A sum of squares for six Majorana fermions with five couplings

The γᵢ are Hermitian, with γᵢγⱼ + γⱼγᵢ = 2δᵢⱼ, and act on 8 states, of both fermion parities. A string is a Hermitian product such as iγ₁γ₂, and squares to 1. Enclose the lowest eigenvalue E₀ of
  (a) H = −2γ₁γ₂γ₄γ₆ − γ₁γ₂γ₅γ₆ + γ₁γ₃γ₅γ₆ + γ₂γ₃γ₄γ₅ + 2γ₂γ₃γ₅γ₆
  (b) H = −γ₁γ₂γ₄γ₆ + 2γ₁γ₂γ₅γ₆ − γ₁γ₃γ₅γ₆ + γ₂γ₃γ₄γ₅ + γ₂γ₃γ₅γ₆
  (c) H = −γ₁γ₂γ₄γ₆ + 2γ₁γ₂γ₅γ₆ − γ₁γ₃γ₅γ₆ + 2γ₂γ₃γ₄γ₅ + γ₂γ₃γ₅γ₆

Bounds are rounded outwards (lower ones down, upper ones up). Unless stated otherwise, percentages come from the rounded numbers as printed.

(a) Giving each term its own lowest eigenvalue, E₀ ≥ −7. The aim is to write the energy as a constant plus squares A†A, whose means cannot be negative. Take
  A₁ = 3γ₂ − 10γ₂γ₄γ₅ − γ₃γ₄γ₅ + 10γ₁γ₅γ₆
    A₁†A₁ = 210 − 6γ₂γ₃γ₄γ₅ − 60γ₁γ₂γ₅γ₆ − 200γ₁γ₂γ₄γ₆ − 20γ₁γ₃γ₄γ₆
  A₂ = 2γ₄ − 4γ₆ + 6γ₂γ₃γ₅ + 2γ₁γ₂γ₆ + γ₁γ₃γ₆
    A₂†A₂ = 61 + 24γ₂γ₃γ₄γ₅ + 8γ₁γ₂γ₄γ₆ + 4γ₁γ₃γ₄γ₆ + 48γ₂γ₃γ₅γ₆ + 24γ₁γ₃γ₅γ₆ − 12γ₁γ₂γ₅γ₆
Let W = A₁†A₁ + 5A₂†A₂, and compare it with the energy term by term:
operator | coefficient in W | in 120H
γ₁γ₂γ₄γ₆ | −200 + 5·8 = −160 | −240
γ₁γ₂γ₅γ₆ | −60 + 5·(−12) = −120 | −120
γ₁γ₃γ₅γ₆ | 5·24 = 120 | 120
γ₂γ₃γ₄γ₅ | −6 + 5·24 = 114 | 120
γ₂γ₃γ₅γ₆ | 5·48 = 240 | 240
γ₁γ₃γ₄γ₆ | −20 + 5·4 = 0 | 0
1 | 210 + 5·61 = 515 | 0
So 120H = W − 515 − 80γ₁γ₂γ₄γ₆ + 6γ₂γ₃γ₄γ₅. As ⟨W⟩ ≥ 0 and no string's mean exceeds 1 in size, E₀ ≥ (−515 − 80 − 6)/120 = −601/120 ≥ −5.0084.

For an upper bound, start from the uniform mixture with γ₁γ₂γ₄γ₆ = 1, γ₂γ₃γ₅γ₆ = −1. With c = cos θ and s = sin θ, U = exp(iθG/2) has U†PU = cP + i·sPG if P anticommutes with G. Apply U in turn for
  G = iγ₁γ₂, c₁ = 21/29, s₁ = −20/29
  G = iγ₄γ₅, c₂ = 40/41, s₂ = 9/41
Only products of the fixed strings have nonzero means in the starting state, so ⟨γ₁γ₂γ₄γ₆⟩ = c₂ = 40/41, ⟨γ₁γ₂γ₅γ₆⟩ = s₂ = 9/41, ⟨γ₁γ₃γ₅γ₆⟩ = s₁c₂ = −800/1189, ⟨γ₂γ₃γ₄γ₅⟩ = s₁ = −20/29, ⟨γ₂γ₃γ₅γ₆⟩ = −c₁c₂ = −840/1189. This gives ⟨H⟩ = −2·(40/41) − 9/41 − 800/1189 − 20/29 + 2·(−840/1189) = −5881/1189 ≤ −4.9461.

Hence −5.0084 ≤ E₀ ≤ −4.9461, a gap of 1.3% of the trial energy's depth below the spectrum's mean (at 0). Numerically (uncertified) E₀ ≈ −4.9535, so the lower bound has 88% of the slack. Of the unrounded lower bound's slack in the ground state, in shares rounded to add up, the squares in turn hold 26%, 8%, and the leftover terms 66%.

(b) Term by term, E₀ ≥ −6. Take
  A₁ = 2γ₁ − γ₂ − 2γ₂γ₄γ₆ + 2γ₂γ₅γ₆ − 2γ₃γ₅γ₆
    A₁†A₁ = 17 − 8γ₁γ₂γ₄γ₆ + 8γ₁γ₂γ₅γ₆ − 8γ₁γ₃γ₅γ₆ + 4γ₂γ₃γ₅γ₆ + 8γ₂γ₃γ₄γ₅
  A₂ = 2γ₅ + 2γ₁γ₂γ₆ + γ₂γ₃γ₆
    A₂†A₂ = 9 + 8γ₁γ₂γ₅γ₆ + 4γ₂γ₃γ₅γ₆
Let W = A₁†A₁ + A₂†A₂:
operator | in W | in 8H
γ₁γ₂γ₄γ₆ | −8 | −8
γ₁γ₂γ₅γ₆ | 8 + 8 = 16 | 16
γ₁γ₃γ₅γ₆ | −8 | −8
γ₂γ₃γ₄γ₅ | 8 | 8
γ₂γ₃γ₅γ₆ | 4 + 4 = 8 | 8
1 | 17 + 9 = 26 | 0
So 8H = W − 26. As ⟨W⟩ ≥ 0, E₀ ≥ −13/4 = −3.25.

For an upper bound, start from the uniform mixture with γ₂γ₃γ₄γ₅ = γ₁γ₂γ₅γ₆ = −1. Apply U for
  G = iγ₁γ₃, c₁ = 24/25, s₁ = −7/25
Then ⟨γ₁γ₂γ₄γ₆⟩ = ⟨γ₁γ₃γ₅γ₆⟩ = 0, ⟨γ₁γ₂γ₅γ₆⟩ = ⟨γ₂γ₃γ₄γ₅⟩ = −c₁ = −24/25, ⟨γ₂γ₃γ₅γ₆⟩ = s₁ = −7/25. This gives ⟨H⟩ = 2·(−24/25) − 24/25 − 7/25 = −3.16.

Hence −3.25 ≤ E₀ ≤ −3.16, a gap of 2.8% of the trial energy's depth below the spectrum's mean (at 0). Numerically E₀ ≈ −3.2361, so the upper bound has 85% of the slack. The squares hold 50%, 50%.

(c) Term by term, E₀ ≥ −7. Take
  A₁ = 3 + 3γ₁γ₂γ₅γ₆ − γ₁γ₃
    A₁†A₁ = 19 + 18γ₁γ₂γ₅γ₆ + 6γ₂γ₃γ₅γ₆
  A₂ = 2γ₁ − γ₂ − 4γ₂γ₄γ₆ + 2γ₂γ₅γ₆ − 4γ₃γ₅γ₆
    A₂†A₂ = 41 − 16γ₁γ₂γ₄γ₆ + 8γ₁γ₂γ₅γ₆ − 16γ₁γ₃γ₅γ₆ + 8γ₂γ₃γ₅γ₆ + 32γ₂γ₃γ₄γ₅
Let W = 4A₁†A₁ + 3A₂†A₂:
operator | in W | in 48H
γ₁γ₂γ₄γ₆ | 3·(−16) = −48 | −48
γ₁γ₂γ₅γ₆ | 4·18 + 3·8 = 96 | 96
γ₁γ₃γ₅γ₆ | 3·(−16) = −48 | −48
γ₂γ₃γ₄γ₅ | 3·32 = 96 | 96
γ₂γ₃γ₅γ₆ | 4·6 + 3·8 = 48 | 48
1 | 4·19 + 3·41 = 199 | 0
So 48H = W − 199. Thus E₀ ≥ −199/48 ≥ −4.1459.

For an upper bound, start from the uniform mixture with γ₂γ₃γ₄γ₅ = γ₁γ₂γ₅γ₆ = −1. Apply U for
  G = iγ₁γ₃, c₁ = 24/25, s₁ = −7/25
Then ⟨γ₁γ₂γ₄γ₆⟩ = ⟨γ₁γ₃γ₅γ₆⟩ = 0, ⟨γ₁γ₂γ₅γ₆⟩ = ⟨γ₂γ₃γ₄γ₅⟩ = −c₁ = −24/25, ⟨γ₂γ₃γ₅γ₆⟩ = s₁ = −7/25. This gives ⟨H⟩ = 2·(−24/25) + 2·(−24/25) − 7/25 = −4.12.

Hence −4.1459 ≤ E₀ ≤ −4.12, a gap of 0.63% of the trial energy's depth below the spectrum's mean (at 0). Numerically E₀ ≈ −4.1406, so the upper bound has 80% of the slack. The squares hold 70%, 30%.